Order of two Bloch levels at M in a tetragonal lattice with space group P4/nmm

A particle in the infinite continuum has H = −∇² + V, with

V = −0.6 C₁ − 0.3 C₂
C₁ = cos z
C₂ = sin x sin z + sin y sin z

The coordinates are the phases bᵢ·r of the cell's reciprocal basis, so ∇² = ∂x² + ∂y² + 0.75∂z², with energies in units of ħ²b₁²/2m. Reciprocal vectors G = (h, j, l) have integer entries, and |G|² = h² + j² + 0.75l².

At Bloch vector k = (1/2, 1/2, 0), sector A is even under (x, y, z) → (y, x, z), and odd under (−x + π, y, z). Sector B is even under (−x + π, y, z) and (−y, −x, −z). Bound their lowest levels, E_A and E_B, and Δ = E_B − E_A.

Bounds are rounded outwards (lower ones down, upper ones up). Percentages and bounds on Δ come from the printed numbers.

Term by term V ≥ −(0.6×1 + 0.3×2) = −1.2, and subdividing the cell proves V ≥ v = −0.849.

Sector A has symmetrized waves of kinetic energy 0.5, 1.25, 1.25, …, of which seven are needed.

function | kinetic energy t | mean square
f₁ = sin(x/2 + y/2) − cos(x/2 − y/2) | 0.5 | 1
f₂ = sin(x/2 + y/2) sin z − cos(x/2 − y/2) sin z | 1.25 | 1/2
f₃ = sin(x/2 + y/2) cos z − cos(x/2 − y/2) cos z | 1.25 | 1/2
f₄ = [cos(3x/2 + y/2) + sin(3x/2 − y/2) + cos(x/2 + 3y/2) − sin(x/2 − 3y/2)] sin z | 3.25 | 1
f₅ = sin(x/2 + y/2) sin 2z − cos(x/2 − y/2) sin 2z | 3.5 | 1/2
f₆ = sin(x/2 + y/2) cos 2z − cos(x/2 − y/2) cos 2z | 3.5 | 1/2
f₇ = [cos(3x/2 + y/2) + sin(3x/2 − y/2) + cos(x/2 + 3y/2) − sin(x/2 − 3y/2)] sin 2z | 5.5 | 1

C₁f₁ = f₃
C₂f₁ = −f₂ − (1/2) f₄
Vf₁ = 0.3 f₂ − 0.6 f₃ + 0.15 f₄
C₁f₃ = (1/2) f₁ + (1/2) f₆
C₂f₃ = −(1/2) f₅ − (1/4) f₇
Vf₃ = −0.3 f₁ + 0.15 f₅ − 0.3 f₆ + 0.075 f₇

So f₁ has energy θ = 0.5, and squared couplings (after normalization) w₂ = 0.3²/2 = 0.045, w₃ = 0.6²/2 = 0.18 and w₄ = 0.15² = 0.0225. Orthogonal to f₁ and f₃, H ≥ t + v ≥ 1.25 − 0.849 = 0.401. So E = 0.144 is a lower bound if the Schur complement of H − E on f₁ and f₃ is nonnegative. Each other function lowers that by at most the product of its couplings over t + v − E, which leaves [[a, b], [b, c]], with
a = 0.356 − 0.045/0.257 − 0.0225/2.257 ≥ 0.1709
c = 0.553 − 0.05625/2.507 − 0.005625/4.507 ≥ 0.5293
b = −0.3
As a > 0 and ac ≥ b², E_A ≥ 0.144. From above, f₁ + u f₃ has energy (0.5 − 0.6 u + 0.625 u²)/(1 + 0.5 u²), and u = 0.64 gives E_A ≤ 0.309.

Sector B starts at t = 0.5, 1.25, 2.5, …, of which five are needed.

function | t | mean square
g₁ = cos(x/2 + y/2) + sin(x/2 − y/2) | 0.5 | 1
g₂ = cos(x/2 + y/2) cos z + sin(x/2 − y/2) cos z | 1.25 | 1/2
g₃ = [sin(3x/2 + y/2) − cos(3x/2 − y/2) + sin(x/2 + 3y/2) + cos(x/2 − 3y/2)] sin z | 3.25 | 1
g₄ = cos(x/2 + y/2) cos 2z + sin(x/2 − y/2) cos 2z | 3.5 | 1/2
g₅ = [sin(3x/2 + y/2) − cos(3x/2 − y/2) + sin(x/2 + 3y/2) + cos(x/2 − 3y/2)] sin 2z | 5.5 | 1

C₁g₁ = g₂
C₂g₁ = (1/2) g₃
Vg₁ = −0.6 g₂ − 0.15 g₃
C₁g₂ = (1/2) g₁ + (1/2) g₄
C₂g₂ = (1/4) g₅
Vg₂ = −0.3 g₁ − 0.3 g₄ − 0.075 g₅

Here θ = 0.5, and w₂ = 0.6²/2 = 0.18 and w₃ = 0.15² = 0.0225. Keeping g₁ and g₂, with E = 0.292 below 2.5 − 0.849:
a = 0.208 − 0.0225/2.109 ≥ 0.1973
c = 0.479 − 0.045/2.359 − 0.005625/4.359 ≥ 0.4586
b = −0.3
As a > 0 and ac ≥ b², E_B ≥ 0.292. From above, g₁ + u g₂ has energy (0.5 − 0.6 u + 0.625 u²)/(1 + 0.5 u²), and u = 0.64 gives E_B ≤ 0.309.

So far −0.017 ≤ Δ ≤ 0.165, which leaves the order open. Now let P project on a sector's n functions of least kinetic energy, listed above or not. Ritz's upper bound ignores the rest. Schur's lower bound keeps the couplings to them, but lowers V to −0.849 among them. Aronszajn's lowers W = V + 0.849 ≥ 0 to WP(PWP)⁻¹PW, and also bounds the second level, which Temple's inequality needs.

sector | n | Ritz (upper) | Schur | Aronszajn | Temple | (upper − best lower)/splitting | time
A | 1 | 0.50 | −0.04 | 0.09 | no bound | 1004% | 5 ms
A | 3 | 0.271 | 0.251 | 0.253 | 0.221 | 44% | 5 ms
A | 8 | 0.25724 | 0.25633 | 0.25637 | 0.25291 | 2.1% | 5 ms
A | 18 | 0.256488 | 0.256473 | 0.256473 | 0.256372 | 0.037% | 5 ms
A | 41 | 0.25647493 | 0.25647490 | 0.25647490 | 0.25647463 | 7.3×10⁻⁵% | 8 ms
B | 1 | 0.50 | 0.01 | 0.12 | 0.06 | 931% | 4 ms
B | 3 | 0.309 | 0.292 | 0.293 | 0.275 | 39% | 4 ms
B | 7 | 0.29798 | 0.29717 | 0.29720 | 0.29477 | 1.9% | 4 ms
B | 16 | 0.2973089 | 0.2973006 | 0.2973008 | 0.2972474 | 0.020% | 5 ms
B | 36 | 0.29730144 | 0.29730142 | 0.29730142 | 0.29730140 | 4.9×10⁻⁵% | 7 ms

Hence 0.04082649 ≤ Δ ≤ 0.04082654, and A is lower. Among all the levels at this k (uncertified), E_A is shared by bands 1 and 2 and E_B is shared by bands 3 and 4.

First-order perturbation theory gives Δ = 0, missing the splitting. Second order gives 0.5 − 0.225/0.75 − 0.0225/2.75 ≈ 0.192 for A, which is provably too low, by about 158% of |Δ|. For B it gives 0.5 − 0.18/0.75 − 0.0225/2.75 ≈ 0.252, which is provably too low, by about 111% of |Δ|.

Against E_B ≈ 0.297301, at n = 7 the Ritz value, 0.297978, is 0.000677 too high and the Schur bound, 0.297171, is 0.000130 too low. The omitted part of the state has mean kinetic energy 5.6 and mean potential −0.03 (uncertified), where the bound assumes −0.849. Giving every omitted function the least of their kinetic energies, 5.25, makes the Schur bound 0.297107, which multiplies its error by 1.5. Using the floor −1.2 instead makes the Schur bound 0.297101, which multiplies its error by 1.5.